Seven quantum particles joined as a network of 11 bonds: bounds from springs

Seven distinguishable particles of mass 1 move in the two-dimensional continuum at zero total momentum. They are bonded along 13, 14, 16, 23, 24, 34, 35, 36, 45, 56, 67, and H = Σpᵢ²/2mᵢ + Σ_bonds v(r), with ħ = 1. Bound the ground-state energy E for v = −1/r and v = r^(3/2).

Bounds are rounded outwards (lower ones down, upper ones up), and the constants in their formulas in the safe direction. Percentages come from the printed numbers.

If the kinetic energy is at least Σap², with each p conjugate to its bond, then E is at least the sum of the lowest levels e(a) of ap² + v. The naive split divides each particle's 1/2m equally among its bonds. Any springs kr²/2 on the bonds give a split that wastes nothing: if their ground state has ⟨r²⟩ = D on a bond, then a = kD²/2 and p = Σₗ⟨rₗ·r⟩pₗ/⟨r²⟩ (optimized Hall–Post). In the tables D, a and e are rounded down in turn, and sums count each bond of a row. For k = 1 the normal modes' z = ω² solve (z − 3)(z⁵ − 19z⁴ + 134z³ − 426z² + 583z − 259) = 0, and are 0.835, 2.07, 3, 4.33, 5.67, 6.09, so Σω = ΣD ≈ 11.0.
bonds | naive a | D | a
13, 35 | 1/6 + 1/10 = 4/15 | 0.932611 | 0.434881
14, 45 | 1/6 + 1/8 = 7/24 | 0.985107 | 0.485217
16, 56 | 1/6 + 1/8 = 7/24 | 0.997248 | 0.497251
23 | 1/4 + 1/10 = 7/20 | 1.045234 | 0.546257
24 | 1/4 + 1/8 = 3/8 | 1.063785 | 0.565819
34 | 1/10 + 1/8 = 9/40 | 0.863936 | 0.373192
36 | 1/10 + 1/8 = 9/40 | 0.910021 | 0.414069
67 | 1/8 + 1/2 = 5/8 | 1.303101 | 0.849036

For v = −1/r, scaling gives e(a) = −1/a. The best springs obey k ∝ 1/D^(3/2), solved by iteration (0.07 s) and rounded.
bond | naive e | e at k = 1 | tuned k | D | a | e
13 (×2) | −3.750 | −2.300 | 0.88 | 1.0173 | 0.4553 | −2.197
14 (×2) | −3.429 | −2.061 | 0.79 | 1.0963 | 0.4747 | −2.107
16 (×2) | −3.429 | −2.012 | 0.74 | 1.1435 | 0.4838 | −2.067
23 | −2.858 | −1.831 | 0.62 | 1.2860 | 0.5126 | −1.951
24 | −2.667 | −1.768 | 0.6 | 1.3193 | 0.5221 | −1.916
34 | −4.445 | −2.680 | 1 | 0.9360 | 0.4380 | −2.284
36 | −4.445 | −2.416 | 0.89 | 1.0137 | 0.4572 | −2.188
67 | −1.600 | −1.178 | 0.19 | 2.8251 | 0.7582 | −1.319
Summing over bonds gives E ≥ −37.231 (naive), −22.619 (k = 1) and −22.400 (tuned k). Parabolas α + 1.49 kr²/2 that touch v lie above it, so envelope theory gives Σα + Σω ≤ −16.802 + 9.180 × √1.49, and E ≤ −5.596. A Gaussian with variances sD has ⟨H⟩ ≤ 2.2949/s − 12.705/√s, so E ≤ −17.584 at s = 0.13. Write it as exp(−ρ²/4s). Any function of this hyperradius ρ sees at most −0.76497∇² − 41.192/ρ in 12 dimensions, the operator that reproduces those terms, so E ≤ −18.331.
Thus −22.400 ≤ E ≤ −18.331. Relative to the best upper bound, the three splits fall short by 103%, 23% and 22%, and the envelope misses by 69%. Tuning the springs closes 5% of the gap left at k = 1.

For v = r^(3/2), scaling gives e(a) ≥ 1.88446 a^(3/7). The best springs obey k ∝ 1/D^(1/4), solved by iteration (0.07 s) and rounded.
bond | naive e | e at k = 1 | tuned k | D | a | e
13 (×2) | 1.069 | 1.318872 | 0.98 | 0.943890 | 0.436554 | 1.321044
14 (×2) | 1.111 | 1.382254 | 0.97 | 0.999089 | 0.484116 | 1.380909
16 (×2) | 1.111 | 1.396844 | 0.96 | 1.014922 | 0.494431 | 1.393443
23 | 1.201 | 1.454262 | 0.95 | 1.068388 | 0.542190 | 1.449612
24 | 1.237 | 1.476357 | 0.95 | 1.087874 | 0.562148 | 1.472244
34 | 0.994 | 1.235177 | 1 | 0.872753 | 0.380848 | 1.245974
36 | 0.994 | 1.291442 | 0.99 | 0.921462 | 0.420300 | 1.299736
67 | 1.540 | 1.756817 | 0.89 | 1.376808 | 0.843542 | 1.751936
Summing over bonds gives E ≥ 12.548 (naive), 15.409995 (k = 1) and 15.410294 (tuned k). Parabolas α + 1.65 kr²/2 that touch v lie above it, so envelope theory gives Σα + Σω ≤ 2.322 + 10.796 × √1.65, and E ≤ 16.190. A Gaussian with variances sD has ⟨H⟩ ≤ 2.69894/s + 17.2602 s^(3/4), so E ≤ 15.427 at s = 0.408. Functions of its hyperradius see at most −0.899647∇² + 2.71861 ρ^(3/2) in 12 dimensions, so E ≤ 15.423.
Thus 15.410294 ≤ E ≤ 15.423. Relative to the best upper bound, the three splits fall short by 19%, 0.084% and 0.082%, and the envelope misses by 5.0%. Tuning the springs closes 2% of the gap left at k = 1.